Ground-state bootstrap of a loop of three Josephson junctions

Superconducting islands 1 and 2 and the ground, 0, are joined by the junctions 1–0, 1–2 (area 0.5, flux phase π/2) and 2–0. A junction of the default area, 1, has capacitance C and Josephson energy 1, in units of e²/2C. H = 4nᵀc⁻¹n + V, where c is the capacitance matrix in units of C, nⱼ = −i ∂/∂φⱼ counts Cooper pairs, with no cut-off, and
  V = −cos φ₁ − cos φ₂ + 0.5 sin(φ₁ − φ₂).
Bound the ground energy E₀ on both sides.

Bounds, including derived ones, are rounded outwards (lower ones down, upper ones up). Gaps and growth factors come from the printed numbers, and keep two significant digits.

Here c = [1.5, −0.5; −0.5, 1.5], so the charging energy is 3n₁² + 2n₁n₂ + 3n₂². The ground state is invariant under (φ₁, φ₂) → (−φ₂, −φ₁). For an angle θ, write i[H, θ] = 2κm with [θ, m] = i, and V′ = i[m, V]. The stationarity of m sin tθ is the recursion 2κt⟨m cos tθ m⟩ = ⟨V′ sin tθ⟩ − ½κt³⟨cos tθ⟩. For instance, at t = 1:
  θ = φ₁: κ = 3, m = (3n₁ + n₂)/3, V′ = (3 sin φ₁ + sin φ₂ + cos(φ₁ − φ₂))/3
    ⟨m cos θ m⟩ = (3 − 9⟨cos φ₁⟩ + ⟨sin φ₂⟩ − 3⟨cos 2φ₁⟩ − ⟨cos(φ₁ + φ₂)⟩ + ⟨cos(φ₁ − φ₂)⟩ + ⟨sin(2φ₁ − φ₂)⟩)/36
  θ = φ₁ − φ₂: κ = 4, m = 0.5n₁ − 0.5n₂, V′ = 0.5 sin φ₁ − 0.5 sin φ₂ + 0.5 cos(φ₁ − φ₂)
    ⟨m cos θ m⟩ = (⟨cos φ₁⟩ + ⟨cos φ₂⟩ − 8⟨cos(φ₁ − φ₂)⟩ − ⟨cos(2φ₁ − φ₂)⟩ − ⟨cos(φ₁ − 2φ₂)⟩ + ⟨sin(2φ₁ − 2φ₂)⟩)/32

For a real periodic F, H is the local energy ε = (H exp F)/exp F plus a positive form in the operators ∂ⱼ − ∂ⱼF. Take
  F = 0.25 cos φ₁ + 0.25 cos φ₂ − 0.1 sin(φ₁ − φ₂)
  ∂₁F = −0.25 sin φ₁ − 0.1 cos(φ₁ − φ₂)
  ∂₂F = −0.25 sin φ₂ + 0.1 cos(φ₁ − φ₂)
  ε = −0.2075 − 0.25 cos φ₁ + 0.05 sin φ₁ − 0.25 cos φ₂ − 0.05 sin φ₂ + 0.09375 cos 2φ₁ + 0.0625 cos(φ₁ + φ₂) − 0.0625 cos(φ₁ − φ₂) + 0.1 sin(φ₁ − φ₂) + 0.09375 cos 2φ₂ − 0.05 sin(2φ₁ − φ₂) − 0.05 sin(φ₁ − 2φ₂) − 0.02 cos(2φ₁ − 2φ₂)
A sum of squares proves ε ≥ −0.67, so E₀ ≥ −0.67. With more harmonics,
  F = 0.3 cos φ₁ + 0.3 cos φ₂ − 0.01 cos 2φ₁ − 0.11 sin(φ₁ − φ₂) − 0.01 cos 2φ₂
  ε = −0.2954 − 0.082 cos φ₁ + 0.066 sin φ₁ − 0.082 cos φ₂ − 0.066 sin φ₂ + 0.015 cos 2φ₁ + 0.09 cos(φ₁ + φ₂) − 0.09 cos(φ₁ − φ₂) + 0.06 sin(φ₁ − φ₂) + 0.015 cos 2φ₂ − 0.018 cos 3φ₁ − 0.006 cos(2φ₁ + φ₂) + 0.006 cos(2φ₁ − φ₂) − 0.066 sin(2φ₁ − φ₂) − 0.006 cos(φ₁ + 2φ₂) + 0.006 cos(φ₁ − 2φ₂) − 0.066 sin(φ₁ − 2φ₂) − 0.018 cos 3φ₂ + 0.0006 cos 4φ₁ + 0.0044 sin(3φ₁ − φ₂) + 0.0004 cos(2φ₁ + 2φ₂) − 0.0246 cos(2φ₁ − 2φ₂) + 0.0044 sin(φ₁ − 3φ₂) + 0.0006 cos 4φ₂
Now ε ≥ −0.54, so E₀ ≥ −0.54.

At level L, an operator O combines products of up to L of V's exponentials, and of up to L − 1 with one nⱼ. Every state has ⟨O†O⟩ ≥ 0, and the ground state is stationary and has ⟨O†[H, O]⟩ ≥ 0 too. The least and greatest ⟨H⟩ that they allow bound E₀, by exactly checked semidefinite duals. The gap is from the lower bound to the best trial energy, relative to the energy gained from V, −E₀ ≈ 0.353.

L | operators | lower, from ⟨O†O⟩ alone | lower | upper | gap | seconds
1 | 9 | −0.570 | −0.404 | none | 0.14 | 0.05
2 | 33 | −0.3597 | −0.353326 | 0.671 | 2.2×10⁻⁴ | 0.3
3 | 75 | −0.353342 | −0.353249046 | 0.481 | 1.1×10⁻⁸ | 4

Trial states give E₀ ≤ −0.325 (a product state) and E₀ ≤ −0.353249042 (all |nⱼ| ≤ 15). The bootstrap's upper bound can't pass about 0.21, the ground energy with n shifted by (0.5, 0.5), whose commutators are the same. With constraints left out at level 2:

restriction | lower | distance from the best trial energy grows by
no exponential multiplies an nⱼ | −0.3601 | ×89
only multiples of one term's angle | −0.35375 | ×6.5
⟨O†[H, O]⟩ ≥ 0 only at level 1, stationarity kept | −0.3584 | ×67
no product of two exponentials | −0.365 | ×150
no new operator uses φ₁ or φ₂ | −0.396 | ×560

The constraints bound other means too. The last two columns are uncertified.

mean of | certified at level 2, with ⟨H⟩ ≤ the trial energy | an optimum of ⟨O†O⟩ ≥ 0 at level 1 | product state
cos φ₁ | [0.3082, 0.3118] | 0.43 | 0.31
sin(φ₁ − φ₂) | [−0.1322, −0.1302] | −0.20 | −0.029
n₁² | [0.0579, 0.0593] | 0.070 | 0.052
n₁n₂ | [−0.00967, −0.00937] | −0.013 | 0 within 10⁻⁴
cos(φ₁ − φ₂) | [0.1120, 0.1160] | 0.24 | 0.094

O = −0.9 cos φ₁ − sin φ₁ + 0.9 cos φ₂ − sin φ₂ has zero mean, ⟨O[H, O]⟩ ≤ 5.935 and ⟨O²⟩ ≥ 1.884, so E₁ − E₀ ≤ 3.151 (diagonalization gives 2.882). With a flux phase of 0 on junction 1–2 instead, level 2 and a trial state put E₀ in [−0.40887, −0.40872], lower by at least 0.0554. With a flux phase of π on junction 1–2 instead, level 2 and a trial state put E₀ in [−0.29470, −0.29463], higher by at least 0.0585. Second-order perturbation theory gives −0.3646, which is provably too low.